A spin glass with unequal bonds on the triangular lattice, repeating every 16 sites

The infinite triangular lattice consists of the integer points (x, y), with metric R² = x² + xy + y². Spins σ = ±1 have H = −Σ J σσ′, with bonds on the pairs at R² = 1. The couplings have periods (4,0) and (0,4). Counting x from 0 along each row, the rows y = 0 to 3 of a cell are abcd, efgh, ijkl, mnop. Two letters name a bond, which may cross into the next cell. Unless listed, J = 1.

Sample 1: J = −1 on ae, ei, jm, op; J = −2 on fj; J = 2 on ab, ah, bc, bn, ef, eh, fg, fi, gj, gk, hk; J = −3 on an, cg, gh, im, lp; J = 3 on ad, bo, cd, cp, il, jk, ko, lo.
Sample 2: J = −1 on ah, am, be, bf, cg, dh, dp, fg, gh, jm, ko, lp, op; J = −2 on cp, gj, kn; J = 2 on cf, fj, hl, lo; J = −3 on bn, eh; J = 3 on ab, dm, el, il.
Sample 3: J = −1 on cf, cg, cp, gj, gk, jm, no; J = −2 on ab, dh, il, ip; J = 2 on am, an, dm, dp, jk, ko, mn; J = −3 on ae, be, bn, el, fj, gh, hk, op; J = 3 on ah, bc, bo, dg, ef, fg, ij, jn, kl, kn.
Sample 4: J = −1 on co, dh, gj, jk, jm; J = −2 on bf; J = 2 on bo, cd, dm, eh, fj, lo; J = −3 on dg; J = 3 on ae, an, cf, el, hk, ij, kn, ko, lp, mn.

Bound each sample's ground-state energy per cell, E₀, over all configurations of the infinite lattice.

Per cell, E = −S + 2W, where S is the sum of the strengths |J|, and W is that sum over the broken (positive) terms. A loop with a negative product of J is frustrated: it must break a bond. If such loops are weighted so that those through each term add to at most its strength, their total weight is at most W. Those tried here repeat no letter, and loops must close in the infinite lattice.

Sample 1 has S = 86. Its shortest candidates have 3 terms (abe, abn, aeh, amn, cdg, cfg, cop, dgh, efi, eil, fgj, fij, ghk, ilp, imp, jmn), and the best weights give W ≥ 13. Breaking ae, bn, co, dg, ei, fg, gk, ij, ip, mn in every cell would pay for these, but gives abon no break. Allowing up to 4, 5 terms (38, 82 candidates) gives 16, 17.
The certificate puts weight 1 on aeh, abn, cfg, cdg, eil, fij, fgj, ghk, imp, jmn, abon, bcpo, colp, ghlk, ghkj, ahebn, bcplo. So E₀ ≥ −86 + 2·17 = −52.
Setting σ = −1 only on a, c, d, h, m, p breaks ab, bc, cf, co, dg, eh, ei, fj, hk, hl, ip, mn, so W = 17 and E₀ = −52. The shortest loops proved 76% of W. A ground state can break terms with spare strength only at zero density, and here these are ad, am, bf, cd, cg, dh, dm, dp, ef, fi, il, im, jk, kn, ko, lo, lp.

Sample 2 has S = 67. Its shortest candidates have 3 terms (abe, abn, adm, amn, bcf, bno, cdg, dmp, ehl, ghk, gjk, ijm, ilp, jkn, jmn, klo), and the best weights give W ≥ 14. Breaking ad, ae, an, bc, bo, cd, dp, gk, hl, ij, ip, jn, kl in every cell would pay for these, but gives ahdm no break. Allowing up to 4, 5 terms (44, 98 candidates) gives 29/2, 15.
The certificate puts weight 2 on ehl; 1 on abn, abe, bno, bcf, cdg, dmp, ghk, ijm, ilp, jkn, klo, ahdm, abnmd. So E₀ ≥ −67 + 2·15 = −37.
Setting σ = +1 only on b, g, h, k, p breaks ab, am, bc, bo, dg, gh, hl, ip, jk, jm, kl, mp, so W = 15 and E₀ = −37. The shortest loops proved 93% of W. Strength is spare on cf, co, cp, ef, eh, ei, el, fg, fi, fj, gj, il, kn, lo, op.

Sample 3 has S = 95. Its shortest candidates have 3 terms (abe, adh, aeh, bcf, bef, cdg, cdp, ehl, fij, ghk, hkl, ijm, imp, jmn, kno, lop), and the best weights give W ≥ 13. Breaking ab, ad, bf, cd, eh, fi, gk, hl, jm, lo, mp, no in every cell would pay for these, but gives aebn no break. Allowing up to 4, 5 terms (42, 94 candidates) gives 18, 19.
The certificate puts weight 2 on abe, ahdm; 1 on bcf, cdg, fij, ghk, hkl, imp, jmn, kno, lop, aebn, adgh, bnko, efji, ghkj, efjil. So E₀ ≥ −95 + 2·19 = −57.
Setting σ = −1 only on a, d, e, f, g, h, i, o, and reversing all spins with each step of (0,4), breaks ae, bf, cd, dh, gh, hl, ij, im, jm, ko, lo, so W = 19 and E₀ = −57. The shortest loops proved 68% of W. Strength is spare on an, bc, bn, bo, co, cp, dg, dp, ef, eh, el, fg, il, ip, jk, jn, kl, kn, mn, op.

Sample 4 has S = 77. Its shortest candidates have 3 terms (adh, bcf, bco, bef, cdg, cop, fgj, ijm, jkn, jmn), and the best weights give W ≥ 8. Breaking ad, bc, be, cg, co, fg, jk, jm in every cell would pay for these, but gives ahdm no break. Allowing up to 4, 5 terms (30, 72 candidates) gives 17/2, 10.
The certificate puts weight 1 on bef, bcf, cop, cdg, adhe, cdgf, gjnk, ijmp, ahgdm, ijknm. So E₀ ≥ −77 + 2·10 = −57.
Setting σ = +1 on the whole cell breaks bf, co, dg, dh, gj, jk, jm, so W = 10 and E₀ = −57. The shortest loops proved 80% of W. Strength is spare on ab, ae, an, bn, bo, cf, dm, dp, eh, ei, el, fi, fj, hk, hl, ij, il, kl, kn, ko, lo, lp, mn, no.

All this took 0.3 s, with the cell's loops already listed.